Error bounds on the C5–C6 π bond order in uracil

Uracil, C₄H₄N₂O₂, is the planar ring NH–C(O)–NH–C(O)–CH–CH, numbered 1 to 6 in that order, with O7 on C2 and O8 on C4. The ring atoms lie on a circle in the yz plane, with z pointing from its centre to N1 and numbers increasing from +z towards +y, and outside bonds are radial. It has N1–C2 = 1.39, C2–N3 = 1.39, N3–C4 = 1.40, C4–C5 = 1.47, C5–C6 = 1.36, C6–N1 = 1.37, C2–O7 = 1.22, C4–O8 = 1.22, N–H = 1.01 and C–H = 1.09 Å. Ĥ is the Coulomb Hamiltonian of 10 π electrons (48 more are frozen) in 8 orbitals: π₁² π₂² π₃² π₄² π₅² of Hartree–Fock (RHF) in cc-pVDZ, and the 3 virtual π combinations closest to the STO-3G space. Its rounded integrals define a finite-basis problem, not the continuum one. Energies are in mEh, with totals counted from E(RHF) = −412.495 Eh. The Fock levels are π₁ −660 (25% on C2), π₂ −562 (30% on O8), π₃ −518 (25% on O7), π₄ −424 (44% on N3), π₅ −358 (44% on C5), π₆ 184 (41% on C6), π₇ 247 (48% on C2) and π₈ 386 (28% on C4). Percentages are uncertified weights of orbitals on atoms and, below, of vectors in excitations i → a of the RHF determinant (only the largest are listed).

ψ is the lowest of 1176 ¹A′ states (in Cs), and A is the C5–C6 π bond order, ½(u†v + v†u) summed over spin, for their atomic p_x orbitals u and v. Operators are projected on these states. Atomic orbitals are the valence STO-3G functions, projected on the active orbitals and Löwdin-orthogonalized. Enclose ⟨A⟩ in ψ from the means E, a and standard deviations σ, Δ of Ĥ, A in trial states φ: configuration interaction truncated by excitation rank. A sharp floor under the second level may be used. Bounds are rounded outwards. Widths are taken from the printed bounds; other table entries, intermediate steps and diagnostics use unrounded values.

As an exception, ratios quoted in the text come from the printed numbers. Bounds on sin θ are rounded up, and the worst-case cos θ down.

The one-electron matrix of A has the rounded eigenvalues −0.5, 0 (×6), 0.5. Filling the unrounded ones from either end with 5 pairs gives A₋ = −1 ≤ A ≤ A₊ = 1. Shell by shell, RHF gives 2×0.0445 (π₁) − 2×0.0149 (π₂) + 2×0.1454 (π₃) − 2×0.0006 (π₄) + 2×0.2588 (π₅) ≈ 0.87. The determinant's Δ² = 2×0.139² (π₅ → π₆) + 2×0.0614² (π₂ → π₆) + 2×0.0510² (π₂ → π₈) + 2×0.0448² (π₃ → π₈) + 2×0.0447² (π₃ → π₇) + 2×0.0345² (π₅ → π₈) + … ≈ 0.259², and its σ² = 249² is 6.2% π₅² → π₆² and 4.0% π₁² → π₇². The second ¹A′ level (78% π₅ → π₆), rounded down, is β = 251. A verified Cholesky factorization of Ĥ − β plus a rank-one term proves that only ψ lies below it (this step needs the whole matrix, and is not timed below).

Write ψ = φ cos θ + χ sin θ, with χ ⊥ φ. Any admixture of levels above β adds to the spread of φ's energy, so (Temple, Eckart) tan θ ≤ σ/(β − E), which for CISD is 73.78/(251 + 62.4): at worst, sin θ = 0.2292 and cos θ = 0.9733. If B ⪰ 0 has mean b in φ, Cauchy–Schwarz gives ⟨B⟩ ≥ ⟨ψ|B|φ⟩²/b ≥ (b cos θ − Δ sin θ)²/b for a positive bracket (Weinhold). Here a = 0.832 and Δ = 0.3663. For B = A + 1 the bracket is 1.832×0.9733 − 0.3663×0.2292 = 1.699, so ⟨A⟩ ≥ −1 + 1.699²/1.832 ≈ 0.57. For B = 1 − A the bracket is 0.168×0.9733 − 0.3663×0.2292 = 0.080, so ⟨A⟩ ≤ 1 − 0.080²/0.168 ≈ 0.97.

The same steps for each trial state, with the milliseconds taken to find it, give:
φ | dimension | ms | E | σ | a | Δ | sin θ ≤ | lower | upper
RHF | 1 | <0.1 | 0.0 | 249 | 0.867 | 0.259 | 0.704 | −0.30 | A₊
CISD | 136 | 1 | −62.4 | 73.8 | 0.832 | 0.366 | 0.230 | 0.57 | 0.97
CISDT | 466 | 11 | −63.0 | 69.2 | 0.832 | 0.368 | 0.216 | 0.59 | 0.96
CISDTQ | 901 | 66 | −65.5 | 10.2 | 0.826 | 0.381 | 0.0322 | 0.800 | 0.851
CISDTQ5 | 1126 | 130 | −65.5 | 8.48 | 0.826 | 0.382 | 0.0268 | 0.804 | 0.847

The RHF value, 0.8665, is first excluded by CISDTQ, and CISDTQ5 proves that correlation in this space lowers ⟨A⟩ by 0.019 to 0.063. The width at CISDTQ5 is 107% of 0.0402, the distance from RHF's 0.8665 to the uncertified true 0.8263.

Diagonalization (uncertified) gives E₀ = −65.57 and ⟨A⟩ = 0.8263, and locates the slack. For some of the trial states, the table compares the bound on sin θ that an exact E₀ would allow with the true value, and then shows what the error χ is made of and how much it changes ⟨A⟩:
φ | E − E₀ | Eckart's √((E − E₀)/(β − E₀)) | true sin θ | χ | unsigned cosine of χ and (A − a)φ | linear term, sin 2θ ⟨χ, Aφ⟩ | ⟨A⟩ − a
CISD | 3.1 | 0.10 | 0.046 | 64% quadruples | 0.10 | −0.0036 | −0.0061
CISDT | 2.6 | 0.090 | 0.040 | 88% quadruples | 0.12 | −0.0035 | −0.0054
CISDTQ | 0.037 | 0.011 | 0.0037 | 57% 6-fold excitations | 0.036 | −0.00010 | −0.00013
CISDTQ5 | 0.024 | 0.0087 | 0.0029 | 97% 6-fold excitations | 0.031 | −6.8×10⁻⁵ | −8.1×10⁻⁵

At CISDT, the bound on sin θ is 5.4 times the truth: it allows for an error only 317 above E₀, while the root-mean-square excitation is 1750. For CISDT, (A − a)φ is 58% doubles and χ mainly quadruples, and taking the two as parallel overstates the linear term 8.3-fold.

With CISDTQ5's sin θ ≤ 0.0268, the same quantity at some other places is bounded too:
place | range | RHF | a | Δ | lower | upper
N1–C2 | [−1, 1] | 0.411 | 0.404 | 0.480 | 0.377 | 0.430
C2–N3 | [−1, 1] | 0.432 | 0.416 | 0.477 | 0.389 | 0.442
N3–C4 | [−1, 1] | 0.408 | 0.400 | 0.481 | 0.373 | 0.426
C4–C5 | [−1, 1] | 0.329 | 0.304 | 0.493 | 0.277 | 0.332
C6–N1 | [−1, 1] | 0.408 | 0.388 | 0.465 | 0.362 | 0.414
C2–O7 | [−1, 1] | 0.761 | 0.749 | 0.374 | 0.728 | 0.769
C4–O8 | [−1, 1] | 0.802 | 0.787 | 0.376 | 0.765 | 0.807

This proves the order C4–C5 < {C6–N1, N3–C4, N1–C2, C2–N3} < {C2–O7, C4–O8, C5–C6}.